Is the CCSD density matrix that of any state? BiH₂⁻ with Bi–H at 3.6 Å, (8e, 6o)

The model geometry is C2v, with these bond lengths in Å: each Bi–H 1.82. Angle: H1–Bi–H2 90°. From there Bi–H1 and Bi–H2 are set to 3.6 Å, the pieces moving rigidly. H is the Coulomb Hamiltonian of 8 electrons in the 6 natural orbitals of a ¹A₁ CASSCF/def2-SVP (core potential on Bi) solution, with 9 inner orbitals (4 a₁, 1 a₂, 2 b₁, 2 b₂) kept full. This finite model is defined by its integrals in double precision, and its lower bounds say nothing about the continuum.

Orbitals (C2v labels; main atomic weights):
1 (a₁): Bi 6s
2 (b₁): Bi 6pπ
3 (a₁): σ(Bi–H); H 1s 57%, Bi 6p 41%
4 (b₂): σ(Bi–H); H 1s 57%, Bi 6p 42%
5 (b₂), 6 (a₁): σ*(Bi–H); Bi 6p 57%, H 1s 42%

The determinant Φ with occupations |222200⟩ lies at −214.4092 hartree. E is H's lowest singlet eigenvalue, in millihartree (mEh) from there, and −E will be called the correlation energy. Which positivity conditions do the CCSD moments break, and does that take the CCSD energy below E?

Energy bounds are rounded outwards (lower ones down, upper ones up), and the Hartree–Fock, MP2, CCSD and CCSD(T) energies towards E. The bounds' gaps, and the percentages that follow, come from the printed numbers.

⟨H⟩ is linear in the one- and two-electron density matrices (the moments), so its minimum under conditions that every state obeys is a lower bound, here certified in interval arithmetic. The minimizing moments are called the optimum. With annihilators a, occupations n = a†a and their total N, ⟨B†B⟩ ≥ 0 for any linear combination B of monomials aa (D), a†a† (Q) or a†a (G). For aaa (T1) or a†aa (T2), the three-electron terms cancel in ⟨B†B + BB†⟩ ≥ 0. The moments are spin-invariant, and obey the sum rules ⟨X(N − 8)⟩ = ⟨XS_z⟩ = 0 for X = 1 or a†a.

Full CI (37 ¹A₁ functions) gives a state Ψ with the leading weights |222200⟩ 0.561, |221111⟩ 0.180, |222020⟩ 0.092, |220202⟩ 0.091, |220022⟩ 0.049, |220220⟩ 0.012. Ψ proves E ≤ −169.873 and is numerically exact, so a lower bound's gap to that is its own slack. MP2, CCSD (iterated from the CISD amplitudes) and CCSD(T) are floating-point values for the same H, on the restricted Hartree–Fock solution that Φ relaxes to. Its HOMO–LUMO gap is 0.24 hartree. In mEh from Φ, it lies at −13.638, MP2 at −99.951, CCSD at −175.143 and CCSD(T) at −174.436.

The CCSD moments are symmetrized matrix elements between its left (Λ) and right states. They obey the sum rules and give its energy, but since the two states differ, squares need not be positive. Like the optima, they are uncertified. In this selection, n with no arrow counts both spins, and S is an orbital's spin.
rounded mean of | Ψ | CCSD | DQG+T1+T2 | DQG
n₁ | 1.999 | 1.999 | 1.999 | 1.998
n₂ | 1.998 | 1.999 | 1.997 | 1.975
n₃ | 1.514 | 1.423 | 1.514 | 1.526
n₄ | 1.512 | 1.422 | 1.512 | 1.523
n₅ | 0.490 | 0.580 | 0.490 | 0.490
n₆ | 0.487 | 0.577 | 0.487 | 0.487
a†₅↑a†₅↓a₄↓a₄↑ | −0.295 | −0.379 | −0.292 | −0.318
a†₆↑a†₆↓a₃↓a₃↑ | −0.294 | −0.378 | −0.291 | −0.317
a†₅↑a†₅↓a₃↓a₃↑ | −0.109 | 0.006 | −0.110 | −0.106
S₅·S₆ | −0.126 | −0.152 | −0.131 | −0.125
S₃·S₅ | −0.039 | −0.108 | −0.040 | −0.032

An eigenvalue is the least value of a condition's mean square over B with coefficients of norm 1. For the CCSD moments:
condition | eigenvalue | its operator B
D | −0.11 | 0.61 a₆↓a₆↑ − 0.61 a₅↓a₅↑ − 0.36 a₄↓a₄↑ + 0.36 a₃↓a₃↑ + …
Q | −0.11 | 0.61 a†₄↑a†₄↓ − 0.61 a†₃↑a†₃↓ + 0.36 a†₅↑a†₅↓ − 0.36 a†₆↑a†₆↓ + …
G | −0.12 | 0.43 a†₄↑a₆↑ + 0.43 a†₄↓a₆↓ + 0.43 a†₃↑a₅↑ + 0.43 a†₃↓a₅↓ − 0.25 a†₅↑a₃↑ + …
T1 | −0.11 | 0.61 a₆↓a₆↑a₁↑ − 0.61 a₅↓a₅↑a₁↑ − 0.36 a₄↓a₄↑a₁↑ + 0.36 a₃↓a₃↑a₁↑ + …
T2 | −0.13 | 0.40 a†₄↓a₅↓a₅↑ + 0.34 n₄↓a₄↑ − 0.32 a†₄↓a₆↓a₆↑ − 0.28 n₅↑a₄↑ − 0.27 a†₄↓a₃↓a₃↑ + …

CCSD violates D, for example on orbitals 3 [σ(Bi–H)] and 6 [σ*(Bi–H)]. Take B₁ = a₃↓a₃↑ and B₂ = a₆↓a₆↑.
rounded mean of | Ψ | CCSD
B₁†B₁ = n₃↑n₃↓ | 0.667 | 0.587
B₂†B₂ = n₆↑n₆↓ | 0.154 | 0.164
B₁†B₂ = a†₃↑a†₃↓a₆↓a₆↑ | −0.294 | −0.378
In the last column the cross term's size exceeds the Cauchy–Schwarz limit √(0.587×0.164) = 0.310. For B = B₁ + 2B₂, ⟨B†B⟩ = 0.587 + 4×0.164 − 4×0.378 = −0.269, against 0.107 in Ψ.

CCSD violates Q, for example on orbitals 4 [σ(Bi–H)] and 5 [σ*(Bi–H)]. Take B₁ = a†₅↑a†₅↓ and B₂ = a†₄↑a†₄↓.
rounded mean of | Ψ | CCSD
B₁†B₁ = (1−n₅↑)(1−n₅↓) = 1 − n₅↑ − n₅↓ + n₅↑n₅↓ | 0.665 | 0.585
B₂†B₂ = (1−n₄↑)(1−n₄↓) = 1 − n₄↑ − n₄↓ + n₄↑n₄↓ | 0.154 | 0.164
B₁†B₂ = a₅↓a₅↑a†₄↑a†₄↓ = a†₄↑a†₄↓a₅↓a₅↑ | −0.295 | −0.379
In the last column the cross term's size exceeds the Cauchy–Schwarz limit √(0.585×0.164) = 0.310. For B = B₁ + 2B₂, ⟨B†B⟩ = 0.585 + 4×0.164 − 4×0.379 = −0.275, against 0.101 in Ψ.

CCSD violates G, for example on orbitals 3, 4 [σ(Bi–H)] and 5, 6 [σ*(Bi–H)]. Take B₁ = a†₅↓a₃↓ and B₂ = a†₄↑a₆↑.
rounded mean of | Ψ | CCSD
B₁†B₁ = n₃↓(1−n₅↓) = n₃↓ − n₃↓n₅↓ | 0.632 | 0.508
B₂†B₂ = (1−n₄↑)n₆↑ = n₆↑ − n₄↑n₆↑ | 0.120 | 0.086
B₁†B₂ = a†₃↓a₅↓a†₄↑a₆↑ = a†₃↓a†₄↑a₆↑a₅↓ | 0.227 | 0.250
In the last column the cross term's size exceeds the Cauchy–Schwarz limit √(0.508×0.086) = 0.209. For B = B₁ − 2B₂, ⟨B†B⟩ = 0.508 + 4×0.086 − 4×0.250 = −0.148, against 0.204 in Ψ.

CCSD violates T1, for example on orbitals 2 [Bi 6pπ], 3 [σ(Bi–H)] and 6 [σ*(Bi–H)]. Take B₁ = a₃↓a₃↑a₂↑ and B₂ = a₆↓a₆↑a₂↑ (braces are anticommutators).
rounded mean of | Ψ | CCSD
{B₁†, B₁} = n₂↑n₃↑n₃↓ + (1−n₂↑)(1−n₃↑)(1−n₃↓) = 1 − n₂↑ − n₃↑ − n₃↓ + n₂↑n₃↑ + n₂↑n₃↓ + n₃↑n₃↓ | 0.666 | 0.586
{B₂†, B₂} = n₂↑n₆↑n₆↓ + (1−n₂↑)(1−n₆↑)(1−n₆↓) | 0.153 | 0.164
{B₁†, B₂} = [n₂↑ + (1−n₂↑)]a†₃↑a†₃↓a₆↓a₆↑ = a†₃↑a†₃↓a₆↓a₆↑ | −0.294 | −0.378
In the last column the cross term's size exceeds the Cauchy–Schwarz limit √(0.586×0.164) = 0.310. For B = B₁ + 2B₂, ⟨B†B + BB†⟩ = 0.586 + 4×0.164 − 4×0.378 = −0.270, against 0.102 in Ψ.

CCSD violates T2, for example on orbitals 1 [Bi 6s], 4 [σ(Bi–H)] and 5 [σ*(Bi–H)]. Take B₁ = a†₁↓a₅↓a₅↑ and B₂ = a†₁↓a₄↓a₄↑.
rounded mean of | Ψ | CCSD
{B₁†, B₁} = (1−n₁↓)n₅↑n₅↓ + n₁↓(1−n₅↑)(1−n₅↓) = n₁↓ − n₁↓n₅↑ − n₁↓n₅↓ + n₅↑n₅↓ | 0.665 | 0.585
{B₂†, B₂} = (1−n₁↓)n₄↑n₄↓ + n₁↓(1−n₄↑)(1−n₄↓) | 0.155 | 0.165
{B₁†, B₂} = [(1−n₁↓) + n₁↓]a†₅↑a†₅↓a₄↓a₄↑ = a†₅↑a†₅↓a₄↓a₄↑ | −0.295 | −0.379
In the last column the cross term's size exceeds the Cauchy–Schwarz limit √(0.585×0.165) = 0.311. For B = B₁ + 2B₂, ⟨B†B + BB†⟩ = 0.585 + 4×0.165 − 4×0.379 = −0.271, against 0.105 in Ψ.

The lower bounds L are:
conditions | L | gap over −E | seconds
DQ | −268.713 | 58% | 0.07
DQG | −173.982 | 2.4% | 0.1
DQG+T1 | −171.341 | 0.86% | 0.2
DQG+T1+T2 | −170.046 | 0.10% | 0.7
Each comes with an identity ⟨H⟩ − L = a sum of squares, which holds for any moments that obey the sum rules. Split by condition, the certificates found give, in mEh:
certificate | moments | D | Q | G | T1 | T2 | rounding | ⟨H⟩ − L
DQ | Ψ | 14.200 | 84.640 | – | – | – | 0.000 | 98.840
DQ | CCSD | 10.738 | 82.832 | – | – | – | 0.000 | 93.570
DQG | Ψ | 0.286 | 1.199 | 2.623 | – | – | 0.001 | 4.109
DQG | CCSD | −0.580 | −2.592 | 2.009 | – | – | 0.002 | −1.161
DQG+T1 | Ψ | 0.000 | 0.735 | 0.399 | 0.334 | – | 0.000 | 1.468
DQG+T1 | CCSD | 0.000 | −3.205 | −1.237 | 0.639 | – | 0.001 | −3.802
DQG+T1+T2 | Ψ | 0.000 | 0.009 | 0.000 | 0.009 | 0.155 | 0.000 | 0.173
DQG+T1+T2 | CCSD | 0.000 | −2.705 | 0.000 | 0.028 | −2.420 | 0.000 | −5.097

DQG already shows that CCSD is below E, and DQG+T1+T2 puts it at least 5.097 mEh below (about 3.0% of −E). The most negative term of the DQG certificate is from Q. DQG already shows that CCSD(T) is below E, and DQG+T1+T2 puts it at least 4.390 mEh below (about 2.6% of −E). MP2 is at least 69.922 mEh above E (about 41% of −E).